Heat-bath dynamics of a lattice gas with excluded distances

Each site of an infinite chain is empty (0) or holds a particle (1). There may be no pair of particles at distance 3. A configuration's weight has a factor 2 for each pair of particles at distance 1 and 2 for each pair of particles at distance 2. At rate 1 each site is redrawn given all the others. Bound the generator's gap Δ in equilibrium.

All bounds are rounded outwards (lower ones down, upper ones up). The percentage width comes from the printed bounds, as does the percentage after “at least”, which is rounded down.

Minus the generator is H = Σhᵢ, with projectors hᵢ = 1 − (conditional average over site i). In each context, with a dot for that site, the odds of 0:1 are
1:1 in 000·000
1:2 in 000·010 000·100 001·000 010·000
1:4 in 000·110 001·100 010·010 011·000
Elsewhere its value is forced.
The moves connect all fillings of 4 or more sites, so only constants are invariant.

Path coupling gives Δ ≥ κ if a one-site difference between two copies always heals faster, by κ, than it spreads. It spreads to a neighbour at the difference of that neighbour's two flip rates. The worst contexts, one for each net rate:
context | healing rate | spreading rates at offsets −3,−2,−1,1,2,3 | net
000000·000100 | 1 | 1/2, 1/6, 1/6, 0, 2/15, 2/3 | −19/30
000000·000000 | 1 | 1/2, 1/6, 1/6, 1/6, 1/6, 1/2 | −2/3
000001·100010 | 1 | 2/3, 0, 2/15, 2/15, 0, 4/5 | −11/15
000001·000010 | 1 | 2/3, 2/15, 1/6, 2/15, 0, 2/3 | −23/30
000011·000110 | 1 | 4/5, 2/15, 2/15, 0, 0, 4/5 | −13/15
So it fails.

On 2 free sites (in parentheses) between fixed ones, the nonzero blocks of H are
000(00,01,10,11)000: [[6,−3,−3,0], [−3,7,0,−4], [−3,0,7,−4], [0,−2,−2,4]]/6, eigenvalues 0, 5/6, 7/6, 2
000(00,10)001 (and 17 more with this spectrum): [[1,−1], [−1,1]]/2, eigenvalues 0, 1
000(00,01,10,11)100 (and 1 more with this spectrum): [[20,−10,−10,0], [−5,17,0,−12], [−5,0,17,−12], [0,−3,−3,6]]/15, eigenvalues 0, 13/15, 17/15, 2

On 3 free sites, the slowest blocks of H are
000(000,001,010,011,100,101,110,111)000: [[45,−15,−15,0,−15,0,0,0], [−15,55,0,−20,0,−20,0,0], [−15,0,55,−20,0,0,−20,0], [0,−10,−10,44,0,0,0,−24], [−15,0,0,0,55,−20,−20,0], [0,−10,0,0,−10,44,0,−24], [0,0,−10,0,−10,0,44,−24], [0,0,0,−6,0,−6,−6,18]]/30, characteristic polynomial x(x − 3)(5x² − 12x + 6)(30x² − 99x + 74)², eigenvalues 0, (6 − √6)/5, (99 − √921)/60 (×2), (6 + √6)/5, (99 + √921)/60 (×2), …
000(000,010,100,110)001 (and 1 more with this spectrum): [[6,−3,−3,0], [−3,7,0,−4], [−3,0,7,−4], [0,−2,−2,4]]/6, eigenvalues 0, 5/6, 7/6, 2
000(000,001,100,101)010 (and 1 more with this spectrum): [[35,−20,−15,0], [−10,30,0,−20], [−15,0,39,−24], [0,−10,−6,16]]/30, characteristic polynomial x(x − 2)(45x² − 90x + 44), eigenvalues 0, (15 − √5)/15, (15 + √5)/15, 2

The transfer matrix on 000, 001, 010, 011, 100, 101, 110, 111 is [[1,1,0,0,0,0,0,0], [0,0,1,2,0,0,0,0], [0,0,0,0,1,2,0,0], [0,0,0,0,0,0,1,4], [1,0,0,0,0,0,0,0], [0,0,1,0,0,0,0,0], [0,0,0,0,1,0,0,0], [0,0,0,0,0,0,1,0]]. From x⁸ − x⁷ − 2x⁶ + 2x⁵ − x⁴ − 2x³ − 8x² + 4x + 16 = 0 its top eigenvalue is 1.870, with left vector (1, 0.5347, 0.6677, 0.5718, 0.8702, 0.7141, 0.9597, 1.223) and right (1, 0.8702, 0.6677, 0.4799, 0.5347, 0.3570, 0.2859, 0.1529). Unrounded, these give P(0000) = 0.1588, P(0001) = 0.1382, P(0010) = 0.0567, P(0011) = 0.0815, P(0100) = 0.0567, P(0101) = 0.0757, P(0110) = 0.0260, P(0111) = 0.0555, P(1000) = 0.1382, P(1010) = 0.0757, P(1100) = 0.0815, P(1110) = 0.0555.

Upper bounds. A test function Σₓe^(ikx)uₓ gives Δ ≤ f/S, its Dirichlet form over its variance, per site. Below, [w] is 1 where the string w occurs and 0 elsewhere. For u = [0] at k = π/3, f sums probability × rate × |change|² over one direction of each move that contributes: (1→0)11 0.0555 × 1/5 × 1; 0(1→0)10 0.0260 × 1/3 × 1; 00(1→0)00 0.0243 × 1/2 × 1; 00(1→0)01 0.0324 × 1/3 × 1; 10(1→0)00 0.0324 × 1/3 × 1; 10(1→0)01 0.0433 × 1/5 × 1; 1(1→0)1 0.0555 × 1/5 × 1; 01(1→0)0 0.0260 × 1/3 × 1; 11(1→0) 0.0555 × 1/5 × 1. S is the Fourier sum of the covariances at all distances, and both come from unrounded values. The best few distinct bounds from each length of string, with k the best multiple of π/2 or π/3 for each u:
u | mean | covariance at distance 0, 1, … | k | S | f | Δ ≤
[0] | 0.649 | 0.228, 0.0139, 0.00810 | π/3 | 0.739 | 0.0930 | 0.126
[00] | 0.435 | 0.246, 0.108, −0.0306 | π/3 | 0.891 | 0.167 | 0.188
[01] | 0.214 | 0.168, −0.0458, 0.0300 | π | 0.7551 | 0.1326 | 0.176
[010] | 0.132 | 0.115, −0.0175, 0.0582 | π | 0.581 | 0.104 | 0.180
[101] | 0.0757 | 0.0700, −0.00573, 0.0376 | π | 0.3090 | 0.06736 | 0.218
[0101] | 0.0757 | 0.0700, −0.00573, 0.0376, −0.00573 | π | 0.3090 | 0.06736 | 0.218
Optimizing u on 4, 5, 6, 7, 9 sites (4, 6, 9, 18, 50 parameters, 0.1 s) gives Δ ≤ 0.116, 0.116, 0.116, 0.0973, 0.0970 at k = 5π/16.

Lower bounds. Let εₘ be the least nonzero level of m consecutive terms with the worst fixed boundary. Terms more than 3 apart commute, so their products are ≥ 0, and ‖h‖ ≤ 1. Squaring the block and adding its translates, as Knabe did, then gives Δ ≥ (mεₘ − 3²)/(m − 3), which no length below makes positive. More flexibly, a semidefinite program makes Σᵢⱼhᵢhⱼ/(m − |i − j|) − γΣhᵢ/m + Y⊗1 − 1⊗Y ≥ 0 on the block, where Y acts on the excited states of m − 1 terms, within each class of strings that they connect. Over all translates Y cancels and only distant products are missing, so H² ≥ γH and Δ ≥ γ.
m | largest matrix | εₘ ≥ | that boundary | unknowns in Y | γ | seconds
4 | 12 | 1/5 | 011…110 | 109 | fails (≈ −0.48) | 0.08
5 | 18 | 0.2068 | 001…100 | 341 | fails (≈ −0.47) | 0.2
6 | 27 | 0.2140 | 000…000 | 974 | fails (≈ −0.45) | 0.5
7 | 45 | 0.1848 | 001…100 | 2660 | 0.00444 | 6
8 | 75 | 0.1761 | 000…100 | 7198 | 0.0109 | 51
9 | 125 | 0.1624 | 000…000 | – | not run | 0.07

What mattered at m = 7. Each version of that inequality is limited by a worst block state (uncertified), whose products at distance 0, 1, … add up to about the best γ, in units of its energy. With Y = 0 it has 13, 13, 12, 24, 12, 13, 13% of its energy on successive terms (averaged over degenerate states), whereas Y forces equal shares.
version | % of its energy in the leading contexts | products by distance | γ
Y = 0 | 010·010: 20.2, 000·010: 14.5, 010·000: 14.5, 001·100: 9.7, the rest: 41.1 | 1.000, 0.020, −0.116, −1.232, 0.002, ≈0, ≈0 | none
no products beyond distance 3 | 001·100: 15, 000·110: 14, 011·000: 14, 010·010: 13, the rest: 44 | 1.000, −0.023, −0.004, −1.416 | none
full | 001·100: 15, 000·110: 14, 011·000: 14, 010·010: 13, the rest: 44 | 1.0000, −0.0366, −0.0216, −1.0041, 0.0017, 0.0011, 0.0639 | 0.00444

So 0.0109 ≤ Δ ≤ 0.0970, a width of 89% of the upper bound. The level ε₉ exceeds Δ by at least 67%.